Truncating the repulsion without losing the lower bound

Example 1: Br···H···CH₂CH=CH₂ with H1 1.41 Å from Br and 2.38 Å from C3 (doublet), in the valence orbitals of 6-31G

The reacting complex Br···H···CH₂CH=CH₂, with H1 1.41 Å from Br and 2.38 Å from C3, in a straight line. Its nuclei are fixed at these points, in Å:
H1 −0.023 0.321 −0.461
Br −0.018 −0.094 −1.808
C3 −0.032 1.022 1.814
C4 0.437 −0.086 2.696
C5 −0.273 −0.618 3.673
H6 0.638 1.877 1.896
H7 −1.038 1.335 2.082
H8 1.434 −0.452 2.487
H9 −1.268 −0.273 3.902
H10 0.106 −1.418 4.285
We keep 25 electrons in 22 localized ROHF/6-31G valence orbitals of the doublet, freeze 34 core electrons and leave out everything beyond the span of the intrinsic atomic orbitals (built on a minimal ANO-RCC basis). Filled in Hartree–Fock: 1 = σ(H1–Br), 2 = s(Br), 3 = p(Br), 4 = p′(Br), 5 = σ(C3–C4), 6 = σ(C3–H6), 7 = σ(C3–H7), 8 = σ(C4–C5), 9 = π(C4–C5), 10 = σ(C4–H8), 11 = σ(C5–H9), 12 = σ(C5–H10). Half filled: 13 = sp(C3). Empty: 14 = σ*(H1–Br), 15 = σ*(C3–C4), 16 = σ*(C3–H6), 17 = σ*(C3–H7), 18 = σ*(C4–C5), 19 = π*(C4–C5), 20 = σ*(C4–H8), 21 = σ*(C5–H9), 22 = σ*(C5–H10).

H is the Hamiltonian in these orbitals, defined by its integrals rounded to doubles, and E₀ is its lowest doublet energy, in this finite basis and not the continuum. Energies are in millihartree, measured from the Hartree–Fock energy, rounded to −2689.01048 hartree. Hartree–Fock means the solution that our iterations reach, which need not be the lowest. Bounds are proved, rounding errors included, and other numbers are only computed. The bounds are rounded outwards, and the windows between them come from the printed numbers. A solve can stop short of its optimum, usually by under 0.1 millihartree, so two solves of the same program can differ slightly.

A lower bound comes from a semidefinite program that writes H minus the bound as a sum of squares, plus terms that vanish at this electron number and spin. The P, Q and G conditions supply the squares O†O in which O is a sum of terms a_p a_q (P), of terms a†_p a†_q (Q), or of terms a†_p a_q and a constant (G). The T2′ condition supplies (C + u)†(C + u) + (C + v)(C + v)†, whose three-body parts cancel. Here C is a sum of cubic terms a†_p a_q a_r, and u and v are sums of single annihilators. We take the state with S_z = S, and use the terms of T2′ that change S_z by ½. The dual program minimizes the energy over one- and two-electron density matrices that give the vanishing terms a zero mean and no allowed square a negative one. No real state need have these relaxed density matrices.

An upper bound comes from a trial state, for which we try two or more choices of orbitals and starting point, suggested by a rough solve with T2′, and keep the most promising. Apart from the bound, we compute the state's second-order perturbation correction, from a random sample of its terms if there are too many to sum.

A selected-CI trial state of about 500,000 determinants in localized orbitals gives E₀ ≤ −214.1, and second-order perturbation theory would lower its energy by 0.49. P, Q and G give E₀ ≥ −286.7, so the window between the bounds is 72.6 wide. Adding T2′ gives E₀ ≥ −216.4, a window of 2.3.

Large calculations often approximate the integrals by a few factors, but simply dropping the rest could move the energy either way. Here is a truncation that can only lower it. As a matrix on the 22·23/2 = 253 pairs of orbitals, (pq|rs) is positive semidefinite, so it is a sum of products L_pq L_rs, with symmetric factors L. Let L̂ = Σ L_pq a†_p a_q, summed over spin. Each factor contributes ½L̂² to H, less a one-electron term that cancels the self-repulsion. We keep every one-electron term. But for all except the first k factors we replace ½L̂² by its tangent ℓL̂ − ½ℓ², which lowers H by the square ½(L̂ − ℓ)². We then bound what is left with P, Q, G and T2′.

With ℓ equal to the trial state's mean of L̂, the loss is, to first order, half the sum of the dropped factors' variances, unless the truncation brings another state down. Any orthogonal mixing of the factors gives the same integrals, so we compare four ways to choose them. For each we show some factors, with their largest elements L_pq in √hartree, and then truncate further and further.

Eigenvectors. Diagonalize the matrix (pq|rs) on ordered pairs, and take the largest eigenvalues first.
factor | largest elements | Σ L_pq² | variance in the trial state
1 | 0.70 at 8,8: σ(C4–C5), σ(C4–C5); 0.69 at 18,18; 0.68 at 15,15 | 6400 | 58
2 | 0.41 at 12,12: σ(C5–H10), σ(C5–H10); 0.40 at 22,22; −0.38 at 6,6 | 2300 | 180
3 | 0.54 at 2,2: s(Br), s(Br); 0.50 at 1,1; 0.50 at 4,4 | 1800 | 77
5 | 0.30 at 12,12: σ(C5–H10), σ(C5–H10); 0.27 at 22,22; 0.23 at 6,6 | 720 | 170
23 | 0.12 at 8,8: σ(C4–C5), σ(C4–C5); −0.10 at 19,19; −0.10 at 9,9 | 95 | 23
29 | 0.08 at 13,13: sp(C3), sp(C3); 0.05 at 19,9; −0.05 at 16,13 | 72 | 31
42 | 0.16 at 4,3: p′(Br), p(Br); −0.02 at 4,4; 0.02 at 3,3 | 52 | 0.052
Keeping the first k:
k | largest error in an integral | half the dropped variance in Hartree–Fock | in the trial state | E₀ ≥ | loss
154 | 1.4×10⁻⁴ | 0.0040 | 0.0040 | −216.4 | within rounding
99 | 0.012 | 0.29 | 0.29 | −216.7 | 0.3
64 | 2.3 | 14 | 14 | −230.5 | 14.1
46 | 7.1 | 43 | 47 | −263.5 | 47.1
35 | 36 | 120 | 130 | −344.6 | 128.2
23 | 36 | 330 | 320 | −540.8 | 324.4

Pivoted Cholesky. Each factor removes the largest remaining diagonal element (pq|pq).
factor | largest elements | Σ L_pq² | variance in the trial state
1 | 0.87 at 8,8: σ(C4–C5), σ(C4–C5); 0.78 at 18,18; 0.59 at 19,19 | 4600 | 120
2 | 0.79 at 6,6: σ(C3–H6), σ(C3–H6); 0.72 at 16,16; 0.46 at 13,13 | 2400 | 110
3 | 0.73 at 1,1: σ(H1–Br), σ(H1–Br); 0.64 at 14,14; 0.47 at 3,3 | 1700 | 31
5 | 0.66 at 10,10: σ(C4–H8), σ(C4–H8); 0.58 at 20,20; 0.19 at 5,5 | 1100 | 120
6 | 0.65 at 7,7: σ(C3–H7), σ(C3–H7); 0.56 at 17,17; 0.23 at 13,13 | 1000 | 96
24 | 0.21 at 19,19: π*(C4–C5), π*(C4–C5); 0.17 at 9,9; 0.04 at 13,9 | 100 | 12
44 | 0.12 at 20,18: σ*(C4–H8), σ*(C4–C5); 0.10 at 20,8; 0.09 at 18,10 | 120 | 55
Keeping the first k:
k | largest error in an integral | half the dropped variance in Hartree–Fock | in the trial state | E₀ ≥ | loss
154 | 5.4×10⁻⁴ | 0.0082 | 0.0082 | −216.4 | within rounding
99 | 0.052 | 0.86 | 0.86 | −217.2 | 0.8
64 | 3.1 | 34 | 34 | −250.1 | 33.7
46 | 12 | 200 | 190 | −411.4 | 195.0
35 | 20 | 400 | 390 | −611.4 | 395.0
23 | 46 | 560 | 530 | −760.3 | 543.9

Fluctuations in Hartree–Fock. Mix the factors so that their covariance matrix in Hartree–Fock is diagonal, and take the largest variance first. To break ties, we first add 10⁻⁴ times their overlap matrix Σ L_pq L′_pq.
factor | largest elements | Σ L_pq² | variance in the trial state
1 | 0.33 at 18,8: σ*(C4–C5), σ(C4–C5); 0.32 at 19,9; 0.25 at 15,15 | 1100 | 420
2 | 0.32 at 13,13: sp(C3), sp(C3); 0.28 at 15,5; 0.24 at 17,7 | 1200 | 370
3 | 0.43 at 18,18: σ*(C4–C5), σ*(C4–C5); 0.42 at 8,8; 0.39 at 15,15 | 1600 | 320
5 | 0.24 at 21,21: σ*(C5–H9), σ*(C5–H9); 0.22 at 11,11; 0.22 at 17,17 | 570 | 210
20 | 0.08 at 18,9: σ*(C4–C5), π(C4–C5); −0.06 at 19,10; 0.06 at 19,8 | 70 | 43
21 | 0.06 at 15,9: σ*(C3–C4), π(C4–C5); −0.05 at 19,5; −0.05 at 19,11 | 65 | 38
34 | 0.21 at 5,5: σ(C3–C4), σ(C3–C4); 0.11 at 11,11; 0.11 at 15,15 | 150 | 7.4
Keeping the first k:
k | largest error in an integral | half the dropped variance in Hartree–Fock | in the trial state | E₀ ≥ | loss
154 | 0.017 | under 0.001 | 0.0099 | −216.4 | within rounding
99 | 10 | 0.0079 | 2.4 | −218.8 | 2.4
64 | 81 | 0.63 | 6.5 | −223.4 | 7.0
46 | 280 | 8.8 | 18 | −234.8 | 18.4
35 | 320 | 30 | 42 | −260.4 | 44.0
23 | 470 | 120 | 140 | −368.7 | 152.3

Fluctuations in the trial state. Do the same with their covariance in the trial state.
factor | largest elements | Σ L_pq² | variance in the trial state
1 | 0.32 at 18,8: σ*(C4–C5), σ(C4–C5); 0.30 at 19,9; 0.23 at 20,20 | 1000 | 430
2 | 0.29 at 13,13: sp(C3), sp(C3); −0.26 at 18,18; −0.25 at 8,8 | 1200 | 370
3 | 0.42 at 18,18: σ*(C4–C5), σ*(C4–C5); 0.41 at 15,15; 0.41 at 8,8 | 1600 | 320
5 | 0.24 at 21,21: σ*(C5–H9), σ*(C5–H9); 0.22 at 11,11; 0.21 at 17,17 | 550 | 210
14 | 0.10 at 13,7: sp(C3), σ(C3–H7); 0.10 at 9,8; −0.08 at 6,6 | 270 | 100
25 | 0.14 at 3,1: p(Br), σ(H1–Br); −0.13 at 14,3; 0.11 at 3,2 | 95 | 33
39 | 0.23 at 11,11: σ(C5–H9), σ(C5–H9); −0.23 at 12,12; 0.16 at 21,21 | 170 | 5.3
Keeping the first k:
k | largest error in an integral | half the dropped variance in Hartree–Fock | in the trial state | E₀ ≥ | loss
154 | 0.043 | under 0.001 | 0.0011 | −216.4 | within rounding
99 | 0.51 | 0.058 | 0.096 | −216.5 | 0.1
64 | 220 | 1.4 | 2.8 | −219.4 | 3.0
46 | 280 | 9.8 | 17 | −233.6 | 17.2
35 | 330 | 31 | 41 | −259.0 | 42.6
23 | 470 | 130 | 140 | −367.4 | 151.0

The point ℓ can matter too. Any other choice adds ½ Σ (⟨L̂⟩ − ℓ)² to the first-order loss. Keeping 64 eigenvectors:
ℓ for each factor | that addition, in the trial state | E₀ ≥ | loss
its mean in the trial state | 0 | −230.5 | 14.1
its mean in Hartree–Fock | 0.051 | −230.5 | 14.1
0 | 2.2 | −232.6 | 16.2

Among these tries, the fewest factors that still beat P, Q and G on the whole H are 35 for Hartree–Fock fluctuations, 35 for trial-state fluctuations, 46 for eigenvectors and 64 for Cholesky factors.

Example 2: CH₂=CH···H···F with H1 1.20 Å from C2 and 1.33 Å from F (doublet), in the valence orbitals of 6-31G

The definitions and methods carry over from above, with every symbol now referring to this example.

The reacting complex CH₂=CH···H···F, with H1 1.20 Å from C2 and 1.33 Å from F, in a straight line. Its nuclei are fixed at these points, in Å:
H1 −0.248 0.569 0
C2 −0.489 −0.607 0
C3 0.465 −1.514 0
H4 −1.533 −0.875 0
H5 0.248 −2.57 0
H6 1.508 −1.246 0
F 0.019 1.872 0
We keep 19 electrons in 16 localized ROHF/6-31G valence orbitals of the doublet, freeze 6 core electrons and leave out everything beyond the span of the intrinsic atomic orbitals (built on a minimal ANO-RCC basis). Filled in Hartree–Fock: 1 = σ(H1–C2), 2 = σ(C2–C3), 3 = σ(C2–H4), 4 = σ(C3–H5), 5 = σ(C3–H6), 6 = s(F), 7 = p(F), 8 = p′(F), 9 = pz(F). Half filled: 10 = πz(C2–C3). Empty: 11 = σ*(H1–C2), 12 = πz*(C2–C3), 13 = σ*(C2–C3), 14 = σ*(C2–H4), 15 = σ*(C3–H5), 16 = σ*(C3–H6).

Energies are in millihartree, measured from the Hartree–Fock energy, rounded to −177.24839 hartree.

A selected-CI trial state of about 1 million determinants in localized orbitals gives E₀ ≤ −192.0, and second-order perturbation theory would lower its energy by less than 0.01. P, Q and G give E₀ ≥ −242.4, so the window between the bounds is 50.4 wide. Adding T2′ gives E₀ ≥ −193.3, a window of 1.3.

Eigenvectors.
factor | largest elements | Σ L_pq² | variance in the trial state
1 | 0.71 at 2,2: σ(C2–C3), σ(C2–C3); 0.70 at 13,13; 0.64 at 1,1 | 5800 | 41
2 | 0.71 at 6,6: s(F), s(F); 0.68 at 8,8; 0.68 at 9,9 | 2800 | 170
3 | 0.41 at 3,3: σ(C2–H4), σ(C2–H4); 0.40 at 14,14; −0.36 at 5,5 | 1500 | 290
5 | 0.28 at 16,16: σ*(C3–H6), σ*(C3–H6); 0.28 at 5,5; 0.25 at 3,3 | 600 | 170
11 | 0.32 at 7,6: p(F), s(F); 0.14 at 11,6; 0.12 at 1,1 | 330 | 130
13 | 0.12 at 16,5: σ*(C3–H6), σ(C3–H6); −0.11 at 11,1; 0.08 at 2,1 | 270 | 150
19 | 0.16 at 8,7: p′(F), p(F); −0.12 at 7,7; 0.08 at 9,9 | 90 | 26
Keeping the first k:
k | largest error in an integral | half the dropped variance in Hartree–Fock | in the trial state | E₀ ≥ | loss
102 | 3.6×10⁻⁴ | 0.0036 | 0.0033 | −193.3 | within rounding
78 | 0.0079 | 0.083 | 0.080 | −193.4 | 0.1
49 | 1.3 | 6.6 | 7.1 | −200.4 | 7.1
37 | 2.7 | 29 | 30 | −223.5 | 30.2
23 | 24 | 200 | 190 | −390.4 | 197.1
16 | 58 | 240 | 250 | −462.2 | 268.9

Pivoted Cholesky.
factor | largest elements | Σ L_pq² | variance in the trial state
1 | 0.94 at 6,6: s(F), s(F); 0.90 at 8,8; 0.89 at 9,9 | 4000 | 100
2 | 0.86 at 2,2: σ(C2–C3), σ(C2–C3); 0.75 at 13,13; 0.57 at 10,10 | 3700 | 130
3 | 0.68 at 4,4: σ(C3–H5), σ(C3–H5); 0.60 at 15,15; 0.27 at 5,5 | 1200 | 110
5 | 0.63 at 5,5: σ(C3–H6), σ(C3–H6); 0.54 at 16,16; 0.12 at 10,10 | 860 | 95
7 | 0.41 at 8,6: p′(F), s(F); −0.06 at 11,8; 0.02 at 8,7 | 350 | 4.9
17 | 0.23 at 9,9: pz(F), pz(F); −0.13 at 7,7; −0.04 at 11,7 | 75 | 5.4
25 | 0.18 at 12,1: πz*(C2–C3), σ(H1–C2); 0.12 at 10,1; −0.10 at 12,11 | 150 | 71
Keeping the first k:
k | largest error in an integral | half the dropped variance in Hartree–Fock | in the trial state | E₀ ≥ | loss
102 | 7.5×10⁻⁴ | 0.0062 | 0.0056 | −193.3 | within rounding
78 | 0.019 | 0.15 | 0.15 | −193.5 | 0.2
49 | 2.1 | 12 | 13 | −206.1 | 12.8
37 | 10 | 55 | 56 | −249.3 | 56.0
23 | 31 | 380 | 350 | −562.3 | 369.0
16 | 52 | 390 | 400 | −612.6 | 419.3

Fluctuations in Hartree–Fock.
factor | largest elements | Σ L_pq² | variance in the trial state
1 | 0.33 at 13,2: σ*(C2–C3), σ(C2–C3); 0.30 at 12,10; 0.24 at 1,1 | 1000 | 420
2 | 0.48 at 13,13: σ*(C2–C3), σ*(C2–C3); 0.47 at 2,2; 0.39 at 12,12 | 1400 | 320
3 | 0.25 at 16,16: σ*(C3–H6), σ*(C3–H6); −0.23 at 16,5; 0.20 at 5,5 | 500 | 210
5 | 0.36 at 14,14: σ*(C2–H4), σ*(C2–H4); 0.31 at 3,3; −0.22 at 14,3 | 670 | 190
8 | 0.12 at 13,10: σ*(C2–C3), πz(C2–C3); −0.12 at 10,5; 0.11 at 12,2 | 240 | 120
9 | 0.16 at 3,3: σ(C2–H4), σ(C2–H4); 0.12 at 4,4; −0.12 at 2,2 | 380 | 110
26 | 0.17 at 2,2: σ(C2–C3), σ(C2–C3); −0.16 at 3,3; −0.10 at 14,14 | 110 | 8.7
Keeping the first k:
k | largest error in an integral | half the dropped variance in Hartree–Fock | in the trial state | E₀ ≥ | loss
102 | 0.0095 | under 0.001 | 0.012 | −193.3 | within rounding
78 | 0.85 | under 0.001 | 0.49 | −193.8 | 0.5
49 | 26 | 0.18 | 12 | −205.8 | 12.5
37 | 360 | 1.9 | 33 | −290.9 | 97.6
23 | 450 | 22 | 73 | −348.8 | 155.5
16 | 470 | 92 | 180 | −416.2 | 222.9

Fluctuations in the trial state.
factor | largest elements | Σ L_pq² | variance in the trial state
1 | 0.33 at 13,2: σ*(C2–C3), σ(C2–C3); 0.31 at 12,10; 0.26 at 1,1 | 1100 | 420
2 | 0.47 at 13,13: σ*(C2–C3), σ*(C2–C3); 0.47 at 2,2; 0.39 at 12,12 | 1400 | 320
3 | 0.34 at 6,6: s(F), s(F); 0.31 at 8,8; 0.31 at 9,9 | 840 | 220
5 | 0.34 at 14,14: σ*(C2–H4), σ*(C2–H4); 0.29 at 3,3; −0.23 at 14,3 | 570 | 190
25 | 0.28 at 5,5: σ(C3–H6), σ(C3–H6); 0.19 at 16,16; −0.18 at 4,4 | 170 | 7.1
29 | 0.05 at 10,2: πz(C2–C3), σ(C2–C3); −0.03 at 15,10; 0.02 at 13,12 | 13 | 5.5
31 | 0.10 at 8,6: p′(F), s(F); 0.04 at 3,3; 0.04 at 5,5 | 38 | 4.7
Keeping the first k:
k | largest error in an integral | half the dropped variance in Hartree–Fock | in the trial state | E₀ ≥ | loss
102 | 0.11 | 0.0016 | under 0.001 | −193.3 | within rounding
78 | 2.0 | 0.039 | 0.020 | −193.3 | within rounding
49 | 89 | 1.8 | 0.97 | −235.9 | 42.6
37 | 360 | 6.7 | 7.6 | −272.8 | 79.5
23 | 420 | 53 | 42 | −356.7 | 163.4
16 | 450 | 110 | 120 | −423.9 | 230.6

The point ℓ can matter too. Keeping 49 eigenvectors:
ℓ for each factor | that addition, in the trial state | E₀ ≥ | loss
its mean in the trial state | 0 | −200.4 | 7.1
its mean in Hartree–Fock | 0.32 | −200.8 | 7.5
0 | 1.2 | −201.6 | 8.3

Among these tries, the fewest factors that still beat P, Q and G on the whole H are 37 for eigenvectors, 49 for Cholesky factors, 49 for Hartree–Fock fluctuations and 49 for trial-state fluctuations.

Example 3: CH₂=CH···Cl···NH₂ with Cl 2.01 Å from C2 and 2.42 Å from N (doublet), in STO-3G

The definitions and methods carry over from above, with every symbol now referring to this example.

The reacting complex CH₂=CH···Cl···NH₂, with Cl 2.01 Å from C2 and 2.42 Å from N, in a straight line. Its nuclei are fixed at these points, in Å:
Cl −0.017 0.162 0.373
C2 0.03 0.4 −1.622
C3 −0.022 −0.623 −2.448
H4 0.101 1.416 −1.975
H5 0.003 −0.496 −3.518
H6 −0.093 −1.639 −2.095
N −0.073 −0.124 2.775
H8 −0.021 0.796 3.196
H9 0.761 −0.632 3.044
We keep 25 electrons in 21 localized ROHF/STO-3G orbitals of the doublet, and freeze 16 core electrons. Filled in Hartree–Fock: 1 = s(Cl), 2 = p(Cl), 3 = p′(Cl), 4 = σ(Cl–C2), 5 = σ(C2–C3), 6 = π(C2–C3), 7 = σ(C2–H4), 8 = σ(C3–H5), 9 = σ(C3–H6), 10 = sp(N), 11 = σ(N–H8), 12 = σ(N–H9). Half filled: 13 = p(N). Empty: 14 = σ*(Cl–C2), 15 = σ*(C2–C3), 16 = π*(C2–C3), 17 = σ*(C2–H4), 18 = σ*(C3–H5), 19 = σ*(C3–H6), 20 = σ*(N–H8), 21 = σ*(N–H9).

Energies are in millihartree, measured from the Hartree–Fock energy, rounded to −585.86843 hartree.

A selected-CI trial state of about 2 million determinants in localized orbitals gives E₀ ≤ −227.1, and second-order perturbation theory would lower its energy by 0.08. P, Q and G give E₀ ≥ −288.6, so the window between the bounds is 61.5 wide. Adding T2′ gives E₀ ≥ −228.9, a window of 1.8.

Eigenvectors.
factor | largest elements | Σ L_pq² | variance in the trial state
1 | 0.68 at 15,15: σ*(C2–C3), σ*(C2–C3); 0.67 at 5,5; 0.62 at 16,16 | 6000 | 45
2 | 0.65 at 13,13: p(N), p(N); 0.63 at 10,10; 0.59 at 11,11 | 3200 | 120
3 | 0.36 at 18,18: σ*(C3–H5), σ*(C3–H5); 0.36 at 8,8; −0.35 at 4,4 | 1700 | 220
5 | 0.36 at 8,8: σ(C3–H5), σ(C3–H5); 0.34 at 18,18; −0.25 at 9,9 | 720 | 170
10 | 0.24 at 6,5: π(C2–C3), σ(C2–C3); 0.18 at 16,15; 0.11 at 16,7 | 390 | 95
16 | 0.22 at 2,1: p(Cl), s(Cl); −0.09 at 21,12; 0.08 at 20,11 | 250 | 77
35 | 0.10 at 4,2: σ(Cl–C2), p(Cl); 0.09 at 14,2; 0.05 at 4,3 | 69 | 30
Keeping the first k:
k | largest error in an integral | half the dropped variance in Hartree–Fock | in the trial state | E₀ ≥ | loss
145 | 5.0×10⁻⁶ | under 0.001 | under 0.001 | −228.9 | within rounding
103 | 0.0021 | 0.037 | 0.037 | −228.9 | within rounding
68 | 0.34 | 2.1 | 2.1 | −230.9 | 2.0
51 | 1.4 | 21 | 22 | −251.2 | 22.3
32 | 41 | 180 | 170 | −404.8 | 175.9
21 | 51 | 360 | 340 | −579.1 | 350.2

Pivoted Cholesky.
factor | largest elements | Σ L_pq² | variance in the trial state
1 | 0.92 at 10,10: sp(N), sp(N); 0.74 at 13,13; 0.57 at 21,21 | 3200 | 110
2 | 0.84 at 5,5: σ(C2–C3), σ(C2–C3); 0.78 at 15,15; 0.63 at 6,6 | 4100 | 120
3 | 0.68 at 7,7: σ(C2–H4), σ(C2–H4); 0.62 at 17,17; 0.24 at 14,14 | 1200 | 110
5 | 0.67 at 2,2: p(Cl), p(Cl); 0.60 at 1,1; 0.57 at 3,3 | 1500 | 88
14 | 0.34 at 3,1: p′(Cl), s(Cl); 0.07 at 4,3; 0.04 at 14,3 | 250 | 6.3
20 | 0.27 at 6,5: π(C2–C3), σ(C2–C3); 0.20 at 16,15; 0.08 at 16,7 | 320 | 51
26 | 0.19 at 16,6: π*(C2–C3), π(C2–C3); −0.02 at 19,18; 0.02 at 19,15 | 86 | 50
Keeping the first k:
k | largest error in an integral | half the dropped variance in Hartree–Fock | in the trial state | E₀ ≥ | loss
145 | 3.1×10⁻⁵ | under 0.001 | under 0.001 | −228.9 | within rounding
103 | 0.0078 | 0.065 | 0.066 | −228.9 | within rounding
68 | 0.51 | 5.0 | 5.0 | −233.9 | 5.0
51 | 5.0 | 47 | 47 | −276.4 | 47.5
32 | 31 | 410 | 390 | −631.0 | 402.1

Fluctuations in Hartree–Fock.
factor | largest elements | Σ L_pq² | variance in the trial state
1 | 0.38 at 16,6: π*(C2–C3), π(C2–C3); 0.32 at 15,5; 0.26 at 7,7 | 1200 | 410
2 | 0.38 at 10,10: sp(N), sp(N); 0.38 at 13,13; −0.32 at 15,15 | 1400 | 340
3 | 0.38 at 15,15: σ*(C2–C3), σ*(C2–C3); 0.36 at 5,5; 0.31 at 16,16 | 1300 | 330
5 | 0.27 at 20,20: σ*(N–H8), σ*(N–H8); −0.25 at 21,21; −0.23 at 20,11 | 490 | 210
14 | 0.17 at 5,5: σ(C2–C3), σ(C2–C3); 0.15 at 9,9; 0.12 at 19,19 | 310 | 98
27 | 0.43 at 10,10: sp(N), sp(N); 0.38 at 13,13; 0.36 at 20,20 | 1500 | 21
37 | 0.14 at 3,1: p′(Cl), s(Cl); 0.14 at 3,3; 0.12 at 2,2 | 110 | 4.7
Keeping the first k:
k | largest error in an integral | half the dropped variance in Hartree–Fock | in the trial state | E₀ ≥ | loss
145 | 1.3×10⁻⁴ | under 0.001 | under 0.001 | −228.9 | within rounding
103 | 0.18 | under 0.001 | 0.098 | −229.0 | 0.1
68 | 35 | 0.049 | 5.3 | −234.4 | 5.5
51 | 380 | 0.81 | 9.2 | −238.8 | 9.9
32 | 390 | 27 | 40 | −272.0 | 43.1
21 | 580 | 150 | 160 | −417.8 | 188.9

Fluctuations in the trial state.
factor | largest elements | Σ L_pq² | variance in the trial state
1 | 0.36 at 16,6: π*(C2–C3), π(C2–C3); 0.32 at 15,5; −0.22 at 8,8 | 1100 | 420
2 | 0.47 at 13,13: p(N), p(N); 0.47 at 10,10; 0.33 at 21,12 | 1100 | 350
3 | 0.48 at 15,15: σ*(C2–C3), σ*(C2–C3); 0.45 at 5,5; 0.40 at 16,16 | 1500 | 320
5 | 0.26 at 20,20: σ*(N–H8), σ*(N–H8); −0.25 at 21,21; −0.23 at 20,11 | 480 | 210
21 | 0.13 at 13,10: p(N), sp(N); −0.08 at 13,11; −0.08 at 13,12 | 87 | 41
26 | 0.16 at 13,13: p(N), p(N); −0.16 at 10,10; 0.14 at 11,11 | 170 | 26
34 | 0.17 at 6,5: π(C2–C3), σ(C2–C3); 0.13 at 16,15; 0.06 at 3,1 | 110 | 5.5
Keeping the first k:
k | largest error in an integral | half the dropped variance in Hartree–Fock | in the trial state | E₀ ≥ | loss
145 | 7.4×10⁻⁵ | under 0.001 | under 0.001 | −228.9 | within rounding
103 | 0.26 | 0.0046 | 0.0094 | −228.9 | within rounding
68 | 12 | 0.36 | 0.56 | −229.4 | 0.5
51 | 340 | 2.9 | 6.5 | −235.7 | 6.8
32 | 390 | 27 | 39 | −271.4 | 42.5
21 | 580 | 150 | 160 | −415.8 | 186.9

The point ℓ can matter too. Keeping 68 eigenvectors:
ℓ for each factor | that addition, in the trial state | E₀ ≥ | loss
its mean in the trial state | 0 | −230.9 | 2.0
its mean in Hartree–Fock | under 0.001 | −230.9 | 2.0
0 | 0.42 | −231.4 | 2.5

Among these tries, the fewest factors that still beat P, Q and G on the whole H are 32 for Hartree–Fock fluctuations, 32 for trial-state fluctuations, 51 for eigenvectors and 51 for Cholesky factors.